Vibrational levels v = 0 to 3 of ¹²¹Sb¹⁸O

The ²Π state of ¹²¹Sb¹⁸O, not rotating and with electron spin ignored, is modelled in cm⁻¹ on the whole line by

H = −3.486 d²/dx² + V, V = 47360y² + 1400y³ + 3300y⁴ + 2500y⁵ + 2400y⁶, y = 1 − e⁻ˣ < 1.

Here x = 1.8(r − 1.82) for a bond length r in Å, and the reduced mass 15.667 u gives the kinetic coefficient K = 3.486. V was fitted to B3LYP/def2-TZVPP energies from 1.63 to 2.11 Å (rms error 0.4 cm⁻¹ about its unrounded minimum) and made to keep a single well outside that range; the rounded numbers define H.

Enclose the eigenvalues E₀ < … < E₃. Could a single Morse curve have these 4 levels? All claims are about this model, not about experiment.

Bounds, including derived ones and any figure marked "at least", are rounded outwards (lower ones down, upper ones up). Unless stated otherwise, widths and differences come from the printed numbers.

A lower bound on E₃ from a trial function needs one on E₄ first. The Morse curve M = 47400(y + 0.0006)² − 5 lies under V, since V − M ≈ 4.983 − 56.88y − 40y² + 1400y³ + 3300y⁴ + 2500y⁵ + 2400y⁶ is never negative for y ≤ 1 (Sturm's theorem). Its levels, 813.4734(v + ½) − 3.486(v + ½)² − 5, are lower bounds by the min–max principle: E₀ ≥ 400.8, E₁ ≥ 1207.3, E₂ ≥ 2006.8, E₃ ≥ 2799.4 and E₄ ≥ 3585.0.

As trial functions take φ_v = exp(−(116.37 − v)x − 116.8e⁻ˣ) L_v^(232.74 − 2v)(233.6e⁻ˣ), with L a Laguerre polynomial. They are the eigenfunctions of a Morse curve close to 47557(y + 0.000599)², and their mean energies ε and variances σ² are rational. Kato's inequalities, ε − σ²/(β − ε) ≤ E_v ≤ ε + σ²/(ε − α) for E_(v−1) ≤ α < ε < β ≤ E_(v+1), pass each level's best bound so far to its neighbour. Going down, the first step is 2808.15357 − 35.483/(3585.0 − 2808.15357) for E₃. Going up from E₀ ≤ 405.6655, the first step is 1212.36952 + 14.911/806.70402 for E₁.

v | ε | σ² | lower | upper
0 | 405.66550 | 8.012 | 405.6555 | 405.6655
1 | 1212.36952 | 14.911 | 1212.3508 | 1212.3880
2 | 2013.18723 | 15.466 | 2013.1677 | 2013.2066
3 | 2808.15357 | 35.483 | 2808.1078 | 2808.1983

Lehmann's method uses all functions at once: if (H − λ)(H − 3585.0) is negative on a j-dimensional space, at least j levels lie between λ and 3585.0, and as at most 4 lie below that, E_(4−j) > λ. Take exp(−(113.37 + k)x − 116.8e⁻ˣ) for k = 0, …, N − 1, which span φ₀ to φ₃ at N = 4. With Ritz values from above, the widths, in parts per million of the fundamental (806.7 cm⁻¹), are as follows. The first row is the table above, and the others are taken before rounding. Only the first row's time includes optimizing the exponents.

functions | E₀ | E₁ | E₂ | E₃ | time
one each | 12 | 46 | 48 | 110 | 400 ms
N = 4 | 0.0063 | 2.5 | 9.3 | 55 | 5 ms
N = 8 | <0.001 | <0.001 | <0.001 | 0.67 | 10 ms
N = 12 | <0.001 | <0.001 | <0.001 | <0.001 | 10 ms

Combining the same 4 functions divides the width by 1900 for E₀, and by 2.0 for E₃. For v = 1, ε is provably below E_v (by 0.0018), so the mean alone would have been a false upper bound. The best of these enclosures for ¹²¹Sb¹⁸O, rounded outwards, are:

v | E_v | E_v − 2E_(v−1) + E_(v−2)
0 | [405.65666, 405.65667] | –
1 | [1212.37135, 1212.37136] | –
2 | [2013.18659, 2013.18660] | [−5.89947, −5.89943]
3 | [2808.13128, 2808.13129] | [−5.87057, −5.87053]

A Morse spectrum has equal second differences, so these levels are not one. Extrapolating it from the lowest three gives 3E₂ − 3E₁ + E₀ for v = 3. That lies in [2808.10235, 2808.10242], and is too low by at least 0.028 cm⁻¹.

Gaps and ratios use the printed bounds unless stated. Intermediate decimals and uncertified values are each rounded from full precision.